Density-matrix bounds for trioxidane (HOOOH) as O2–O1–H1 bends, (6e, 6o)

The model geometry is C2, with these bond lengths in Å: O1–O2, O2–O3 1.40; O1–H1, O3–H2 0.97. Angles: O3–O2–O1 108°, H1–O1–O2 103°. Dihedral: O3–O2–O1–H1 82°. From there the angle O2–O1–H1 is set to θ = 75°, 90°, 105°, 120°, 135°, 150° and 165°, the two arms turning rigidly. At each point H is the Coulomb Hamiltonian of 6 electrons in the 6 natural orbitals of a singlet CASSCF/cc-pVDZ solution, with 10 inner orbitals kept full. This finite model is defined by its integrals in double precision, and its lower bounds say nothing about the continuum.

Orbitals at 105° (main atomic weights):
1: σ(O1–H1); O1 2p 65%, H1 1s 29%
2: σ(O1–O2); O2 2p 52%, O1 2p 42%
3: σ(O2–O3); O3 2p 46%, O2 2p 45%
4: σ*(O–O); O2 2p 33%, O3 2p 25%, O1 2p 22%
5: σ*(O–O); O2 2p 50%, O1 2p 21%
6: σ*(O1–H1); H1 1s 60%, O1 2p 22%, non-valence 10%

E(θ) is H's lowest singlet eigenvalue, in millihartree (mEh) from −225.557 hartree. The correlation energy will mean its depth below the restricted Hartree–Fock solution of H that is reached from Φ, the closed-shell determinant of these orbitals with most weight in that state. How do the lower bounds hold up along this path, and do MP2 or coupled cluster fall below them?

Energy bounds are rounded outwards (lower ones down, upper ones up), and MP2, CCSD and CCSD(T) energies towards E. The bounds' gaps, and the percentages that follow, come from the printed numbers.

⟨H⟩ is linear in the one- and two-electron density matrices (the moments), so its minimum under conditions that every state obeys is a lower bound, here certified in interval arithmetic. The minimizing moments are called the optimum. With annihilators a, occupations n = a†a and their total N, ⟨B†B⟩ ≥ 0 for any linear combination B of monomials aa (D), a†a† (Q) or a†a (G). For aaa (T1) or a†aa (T2), the three-electron terms cancel in ⟨B†B + BB†⟩ ≥ 0. The moments are spin-invariant, and obey the sum rules ⟨X(N − 6)⟩ = ⟨XS_z⟩ = 0 for X = 1 or a†a.

Full CI gives the trial state Ψ, which is numerically exact, so the gaps below are the lower bounds' own slack.
θ | natural occupations | weight of Φ | correlation energy | E ≤
75° | 1.98 1.94 1.94 0.07 0.05 0.02 | 0.93 | 122 | −88.634
90° | 1.98 1.94 1.94 0.06 0.05 0.02 | 0.93 | 120 | −113.654
105° | 1.98 1.94 1.94 0.06 0.05 0.02 | 0.93 | 119 | −118.634
120° | 1.98 1.94 1.94 0.06 0.05 0.02 | 0.93 | 118 | −107.073
135° | 1.98 1.94 1.94 0.07 0.05 0.02 | 0.93 | 118 | −82.811
150° | 1.98 1.94 1.94 0.07 0.05 0.02 | 0.93 | 117 | −50.194
165° | 1.98 1.95 1.94 0.06 0.05 0.02 | 0.93 | 112 | −16.105

Lower bounds, with each gap as a share of the correlation energy:
θ | DQ | DQG | DQG+T1 | DQG+T1+T2
75° | −341 (207%) | −93.95 (4.4%) | −90.273 (1.3%) | −88.958 (0.27%)
90° | −372 (215%) | −118.87 (4.3%) | −115.153 (1.2%) | −113.951 (0.25%)
105° | −395 (232%) | −123.76 (4.3%) | −120.057 (1.2%) | −118.909 (0.23%)
120° | −403 (251%) | −112.09 (4.3%) | −108.485 (1.2%) | −107.332 (0.22%)
135° | −392 (262%) | −87.70 (4.1%) | −84.257 (1.2%) | −83.062 (0.21%)
150° | −355 (261%) | −54.93 (4.0%) | −51.664 (1.3%) | −50.442 (0.21%)
165° | −269 (226%) | −20.64 (4.0%) | −17.530 (1.3%) | −16.344 (0.21%)
mean seconds | 0.07 | 0.1 | 0.2 | 1.5

Next is the DQG optimum, uncertified. An eigenvalue is the least value of a condition's mean square over B with coefficients of norm 1 (– if above −10⁻⁵).
θ | DQG gap | largest difference from Ψ's occupations | T1 eigenvalue | T2 eigenvalue | gap closed by T1
75° | 5.316 | 0.0060 | −0.0054 | −0.0085 | 69%
90° | 5.216 | 0.0060 | −0.0051 | −0.0079 | 71%
105° | 5.126 | 0.0057 | −0.0050 | −0.0077 | 72%
120° | 5.017 | 0.0055 | −0.0051 | −0.0076 | 72%
135° | 4.889 | 0.0061 | −0.0053 | −0.0077 | 70%
150° | 4.736 | 0.0050 | −0.0054 | −0.0078 | 69%
165° | 4.535 | 0.0037 | −0.0054 | −0.0077 | 69%

At 75°, where the DQG gap is largest in mEh, Ψ has the leading weights |222000⟩ 0.930, |202110⟩ 0.012, |220200⟩ 0.010 (digits are occupations of that point's natural orbitals, in order). The DQG optimum violates T2, for example on orbitals 2 [σ(O2–O3)], 3 [σ(O1–O2)] and 5 [σ*(O–O)]. Take B₁ = a†₂↓a₅↑a₃↑ and B₂ = a†₂↓a₅↑a₂↑ (braces are anticommutators).
rounded mean of | Ψ | DQG
{B₁†, B₁} = (1−n₂↓)n₃↑n₅↑ + n₂↓(1−n₃↑)(1−n₅↑) = n₂↓ − n₂↓n₃↑ − n₂↓n₅↑ + n₃↑n₅↑ | 0.0307 | 0.0261
{B₂†, B₂} = n₂↑(1−n₂↓)n₅↑ + (1−n₂↑)n₂↓(1−n₅↑) | 0.0027 | 0.0021
{B₁†, B₂} = [(1−n₂↓)n₅↑ − n₂↓(1−n₅↑)]a†₃↑a₂↑ = −(n₂↓ − n₅↑)a†₃↑a₂↑ | −0.0087 | −0.0111
In the last column the cross term's size exceeds the Cauchy–Schwarz limit √(0.0261×0.0021) = 0.0074. For B = B₁ + 2B₂, ⟨B†B + BB†⟩ = 0.0261 + 4×0.0021 − 4×0.0111 = −0.0099, against 0.0067 in Ψ. Alone, this 2×2 block gives E ≥ −93.79, closing 3.0% of the gap.

That optimum also violates T1, for example on orbitals 2 [σ(O2–O3)], 3 [σ(O1–O2)] and 4, 5 [σ*(O–O)]. Take B₁ = a₅↓a₅↑a₃↑, B₂ = a₅↓a₅↑a₂↑ and B₃ = a₄↓a₄↑a₃↑, with {B₂†, B₃} = 0.
rounded mean of | Ψ | DQG
{B₁†, B₁} = n₃↑n₅↑n₅↓ + (1−n₃↑)(1−n₅↑)(1−n₅↓) = 1 − n₃↑ − n₅↑ − n₅↓ + n₃↑n₅↑ + n₃↑n₅↓ + n₅↑n₅↓ | 0.0216 | 0.0189
{B₂†, B₂} = n₂↑n₅↑n₅↓ + (1−n₂↑)(1−n₅↑)(1−n₅↓) | 0.0119 | 0.0143
{B₃†, B₃} = n₃↑n₄↑n₄↓ + (1−n₃↑)(1−n₄↑)(1−n₄↓) | 0.0129 | 0.0141
{B₁†, B₂} = [n₅↑n₅↓ − (1−n₅↑)(1−n₅↓)]a†₃↑a₂↑ = −(1 − n₅↑ − n₅↓)a†₃↑a₂↑ | −0.0094 | −0.0157
{B₁†, B₃} = [n₃↑ + (1−n₃↑)]a†₅↑a†₅↓a₄↓a₄↑ = a†₅↑a†₅↓a₄↓a₄↑ | 0.0116 | 0.0115
For B = B₁ + B₂ − B₃, the last column gives ⟨B†B + BB†⟩ = 0.0189 + 0.0143 + 0.0141 − 2×0.0157 − 2×0.0115 = −0.0071, against 0.0044 in Ψ. Alone, this 3×3 block gives E ≥ −93.86, closing 1.7% of the gap.

At 105°, Ψ has the leading weights |222000⟩ 0.932, |202200⟩ 0.0095, |022002⟩ 0.0087. The DQG optimum violates T2, for example on orbitals 2 [σ(O1–O2)], 3 [σ(O2–O3)] and 4, 5 [σ*(O–O)]. Take B₁ = a†₂↓a₄↓a₃↑ and B₂ = a†₃↓a₅↓a₃↑.
rounded mean of | Ψ | DQG
{B₁†, B₁} = (1−n₂↓)n₃↑n₄↓ + n₂↓(1−n₃↑)(1−n₄↓) = n₂↓ − n₂↓n₃↑ − n₂↓n₄↓ + n₃↑n₄↓ | 0.0268 | 0.0275
{B₂†, B₂} = n₃↑(1−n₃↓)n₅↓ + (1−n₃↑)n₃↓(1−n₅↓) | 0.0074 | 0.0043
{B₁†, B₂} = −[n₃↑ + (1−n₃↑)]a†₃↓a†₄↓a₅↓a₂↓ = −a†₃↓a†₄↓a₅↓a₂↓ | 0.0125 | 0.0144
In the last column the cross term's size exceeds the Cauchy–Schwarz limit √(0.0275×0.0043) = 0.0109. For B = B₁ − 2B₂, ⟨B†B + BB†⟩ = 0.0275 + 4×0.0043 − 4×0.0144 = −0.0129, against 0.0064 in Ψ. Alone, this 2×2 block gives E ≥ −123.49, closing 5.3% of the gap.

That optimum also violates T1, for example on orbitals 2 [σ(O1–O2)], 3 [σ(O2–O3)] and 4, 5 [σ*(O–O)]. Take B₁ = a₅↓a₅↑a₂↑, B₂ = a₄↓a₄↑a₃↑ and B₃ = a₅↓a₅↑a₃↑, with {B₁†, B₂} = 0.
rounded mean of | Ψ | DQG
{B₁†, B₁} = n₂↑n₅↑n₅↓ + (1−n₂↑)(1−n₅↑)(1−n₅↓) = 1 − n₂↑ − n₅↑ − n₅↓ + n₂↑n₅↑ + n₂↑n₅↓ + n₅↑n₅↓ | 0.0190 | 0.0228
{B₂†, B₂} = n₃↑n₄↑n₄↓ + (1−n₃↑)(1−n₄↑)(1−n₄↓) | 0.0182 | 0.0220
{B₃†, B₃} = n₃↑n₅↑n₅↓ + (1−n₃↑)(1−n₅↑)(1−n₅↓) | 0.0120 | 0.0088
{B₁†, B₃} = [n₅↑n₅↓ − (1−n₅↑)(1−n₅↓)]a†₂↑a₃↑ = −(1 − n₅↑ − n₅↓)a†₂↑a₃↑ | 0.0070 | 0.0126
{B₂†, B₃} = [n₃↑ + (1−n₃↑)]a†₄↑a†₄↓a₅↓a₅↑ = a†₄↑a†₄↓a₅↓a₅↑ | 0.0120 | 0.0122
For B = B₁ + B₂ − 2B₃, the last column gives ⟨B†B + BB†⟩ = 0.0228 + 0.0220 + 4×0.0088 − 4×0.0126 − 4×0.0122 = −0.0192, against 0.0092 in Ψ. Alone, this 3×3 block gives E ≥ −123.58, closing 3.5% of the gap.

At 165°, Ψ has the leading weights |222000⟩ 0.935, |220200⟩ 0.013, |220110⟩ 0.010. The DQG optimum violates T2, for example on orbitals 2 [σ(O1–O2)], 3 [σ(O2–O3)] and 5 [σ*(O–O)]. Take B₁ = a†₃↓a₅↓a₂↑ and B₂ = a†₃↓a₅↓a₃↑.
rounded mean of | Ψ | DQG
{B₁†, B₁} = n₂↑(1−n₃↓)n₅↓ + (1−n₂↑)n₃↓(1−n₅↓) = n₃↓ − n₂↑n₃↓ + n₂↑n₅↓ − n₃↓n₅↓ | 0.0201 | 0.0155
{B₂†, B₂} = n₃↑(1−n₃↓)n₅↓ + (1−n₃↑)n₃↓(1−n₅↓) | 0.0019 | 0.0011
{B₁†, B₂} = [(1−n₃↓)n₅↓ − n₃↓(1−n₅↓)]a†₂↑a₃↑ = −(n₃↓ − n₅↓)a†₂↑a₃↑ | 0.0037 | 0.0065
In the last column the cross term's size exceeds the Cauchy–Schwarz limit √(0.0155×0.0011) = 0.0041. For B = B₁ − 2B₂, ⟨B†B + BB†⟩ = 0.0155 + 4×0.0011 − 4×0.0065 = −0.0061, against 0.0129 in Ψ. Alone, this 2×2 block, the better of two tried, gives E ≥ −20.56, closing 1.8% of the gap.

MP2, CCSD (iterated from the CISD amplitudes) and CCSD(T) are floating-point values for the same H, on the restricted Hartree–Fock solution that Φ relaxes to.
θ | HOMO–LUMO gap (hartree) | MP2 | CCSD | CCSD(T)
75° | 1.03 | −56.7 | −87.99 | −88.28
90° | 1.07 | −80.9 | −113.08 | −113.35
105° | 1.09 | −85.5 | −118.09 | −118.36
120° | 1.09 | −73.7 | −106.53 | −106.81
135° | 1.08 | −49.2 | −82.24 | −82.55
150° | 1.06 | −16.9 | −49.57 | −49.92
165° | 1.05 | 15.4 | −15.46 | −15.85
All the values shown lie above the upper bounds, and so above E.

One point's lower bound and another's upper bound enclose E(165°) − E(105°), which the trial energies put at 102.529.
conditions | at least | at most | width over that
DQG | −20.64 − (−118.634) = 97.994 | −16.105 − (−123.76) = 107.655 | 9.4%
DQG+T1 | −17.530 − (−118.634) = 101.104 | −16.105 − (−120.057) = 103.952 | 2.8%
DQG+T1+T2 | −16.344 − (−118.634) = 102.29 | −16.105 − (−118.909) = 102.804 | 0.50%
DQG+T1 proves that 105° is the lowest of these points in this orbital space, whereas DQG cannot rule out 90°.